Temple's bound for H₇⁶⁺ as a piece of the square lattice

Nuclei 1–7, each of charge 1, are fixed in the xy plane at (0,1), (1,0), (1,1), (1,2), (2,2), (2,3) and (3,2), in units of 1.5. An electron in ℝ³, at distances r₁, …, r₇ from them, has H = −½Δ − 1/r₁ − … − 1/r₇ in atomic units. We enclose its ground energy E from a trial function's mean ⟨H⟩ and variance σ².

Bounds are rounded outwards (lower ones down, upper ones up), and gaps come from the printed numbers. Each basis's ⟨H⟩ and Eckart's numerator are rounded up, and ρ and Eckart's denominator down.

The point group C₂v makes the sites within {1,6}, {2,7} and {3,5} equivalent. The distances, which the sums use unrounded, are
site | to 1 | to 2 | to 3 | to 4 | to 5 | to 6 | to 7 | others' charge/distance, summed | ⟨H⟩ in its 1s orbital
1 | 0 | 2.12 | 1.5 | 2.12 | 3.35 | 4.24 | 4.74 | 2.35 | −2.73
2 | 2.12 | 0 | 1.5 | 3 | 3.35 | 4.74 | 4.24 | 2.22 | −2.61
3 | 1.5 | 1.5 | 0 | 1.5 | 2.12 | 3.35 | 3.35 | 3.07 | −3.29
4 | 2.12 | 3 | 1.5 | 0 | 1.5 | 2.12 | 3 | 2.94 | −3.23

The ground state has no node, so the group leaves it unchanged, and all trial functions below are invariant too. If ρ is at most the next level of that symmetry, then ⟨(H−E)(H−ρ)⟩ ≥ 0, so E ≥ ⟨H⟩ − σ²/(ρ − ⟨H⟩) once ⟨H⟩ < ρ. Birman–Schwinger with N Sturmian shells on each of the 7 sites and a bounded tail certifies these floors under the first three such levels:
N | lowest | second | third | time
2 | −4.87 | −4.56 | −4.49 | 20 ms
4 | −3.81 | −3.03 | −2.84 | 20 ms
6 | −3.71 | −2.81 | −2.60 | 60 ms
8 | −3.69 | −2.78 | −2.56 | 0.1 s
12 | −3.680 | −2.768 | −2.539 | 2.3 s
So take ρ = −2.77.

As a first trial function u, add up
3e^(−1.5rᵢ²) for i = 1,6;
−e^(−0.2rᵢ²) + 2e^(−1.5rᵢ²) for i = 2,7;
3e^(−0.2rᵢ²) + 10e^(−1.5rᵢ²) for i = 3,5;
10e^(−1.5r₄²).
With T = −½Δ and V = T − H, normalized u has ⟨T⟩ = 0.737, ⟨V⟩ = 4.329, ‖Tu‖² = 1.770, 2⟨Tu,Vu⟩ = 8.557 and ⟨V²⟩ = 20.549. So ⟨H⟩ is in [−3.593, −3.592] and σ² = ‖Hu‖² − ⟨H⟩² ≈ 1.770 − 8.557 + 20.549 − 12.907, from unrounded integrals, is at most 0.855, which gives E ≥ −3.593 − 0.855/0.822 ≥ −4.64.

Now give each site Gaussians with exponents 0.04×2.5ʲ, j = 0–31 for s, 1–10 for p, 1–6 for d and 2–4 for f, and keep their combinations of that symmetry; the interval integrals take 14 s. Temple uses the Ritz vector, and Lehmann's bound is Temple's maximized over the basis, which grows in j or in angular momentum, whichever gives the smaller σ². The split is the percentage of σ² within 0.1 of a site, from 0.1 to 1, and beyond 1 (uncertified).
basis | size | ⟨H⟩ | σ² ≤ | split | Temple | Lehmann | its gap/(−E)
s, j≤3 | 16 | −3.610 | 0.729 | 40/52/8 | −4.48 | −4.40 | 21%
s, j≤6 | 28 | −3.664 | 0.381 | 78/19/3 | −4.10 | −4.04 | 10%
s, j≤10 | 44 | −3.666 | 0.110 | 57/33/10 | −3.79 | −3.78 | 3.1%
s, j≤15 | 64 | −3.6661 | 0.0540 | 13/66/21 | −3.727 | −3.715 | 1.3%
sp, j≤15 | 134 | −3.6766 | 0.0132 | 56/35/9 | −3.692 | −3.689 | 0.34%
spd, j≤15 | 200 | −3.67714 | 0.00682 | 97/2/1 | −3.6847 | −3.6845 | 0.20%
spd, j≤20 | 220 | −3.677143 | 0.000899 | 75/18/7 | −3.67814 | −3.67806 | 0.025%
spd, j≤25 | 240 | −3.677143 | 0.000321 | 31/51/18 | −3.67750 | −3.67741 | 0.0073%
spdf, j≤25 | 282 | −3.677154 | 0.000138 | 58/29/13 | −3.67731 | −3.67728 | 0.0034%
spdf, j≤31 | 306 | −3.6771540 | 7.38×10⁻⁵ | 23/53/24 | −3.677236 | −3.677209 | 0.0015%
In the last row Temple's bound is 7.38×10⁻⁵/0.907 ≈ 8.1×10⁻⁵ under ⟨H⟩, and beats the Sturmian floor −3.680.

Raising the top exponent from 37253 to 3.6×10⁶ divides σ² by 7.6 and lifts Temple's bound by 0.0066, while the unrounded ⟨H⟩ moves by 7×10⁻⁹. A missing cusp costs variance in proportion to (charge × ψ)² at the site. The best ψ has |ψ| = 0.15 at {1,6}, |ψ| = 0.10 at {2,7}, |ψ| = 0.46 at {3,5} and |ψ| = 0.47 at {4}, which, counting every site, predicts shares of 6%, 3%, 60% and 31%; within 0.1 of the sites, the row spd, j≤15 has 7%, 3%, 59% and 31% (rounded to total 100%).

Leaving out some of the 306 functions moves the two unrounded bounds as follows:
left out | ⟨H⟩ rises by | Lehmann falls by
j>10 | 6.1×10⁻⁶ | 0.067
exponents up to 0.1 | 7.7×10⁻⁷ | 2.8×10⁻⁶
p | 0.00056 | 0.0074
d | 0.00036 | 0.0033
f | 1.0×10⁻⁵ | 0.00013
those on {1,6} | 0.0029 | 0.014
those on {2,7} | 0.0012 | 0.00091
those on {3,5} | 0.027 | 0.093
those on {4} | 0.011 | 0.0072

The second level's floor from N = 2, −4.56, is under E itself and can't serve as ρ. With ρ = −3.03 from N = 4, Temple's last gap would be 0.00011 in place of 8.1×10⁻⁵. Ignoring symmetry, ρ couldn't exceed the first excited level, about −3.246 (uncertified), which would widen the gap at least 2.1-fold. Lehmann's method with two levels under ρ = −2.54 gives E ≥ −3.677198. Its floor for the second level of this symmetry, with the second Ritz value, puts that level in [−2.76348, −2.76331], which is [0.91367, 0.91389] above E. By Eckart's inequality, at most (⟨H⟩ − E)/(ρ − E) ≤ 4.4×10⁻⁵/0.907 ≤ 4.9×10⁻⁵ of the last Ritz vector's squared norm lies outside the true state. Altogether −3.677198 ≤ E ≤ −3.677154.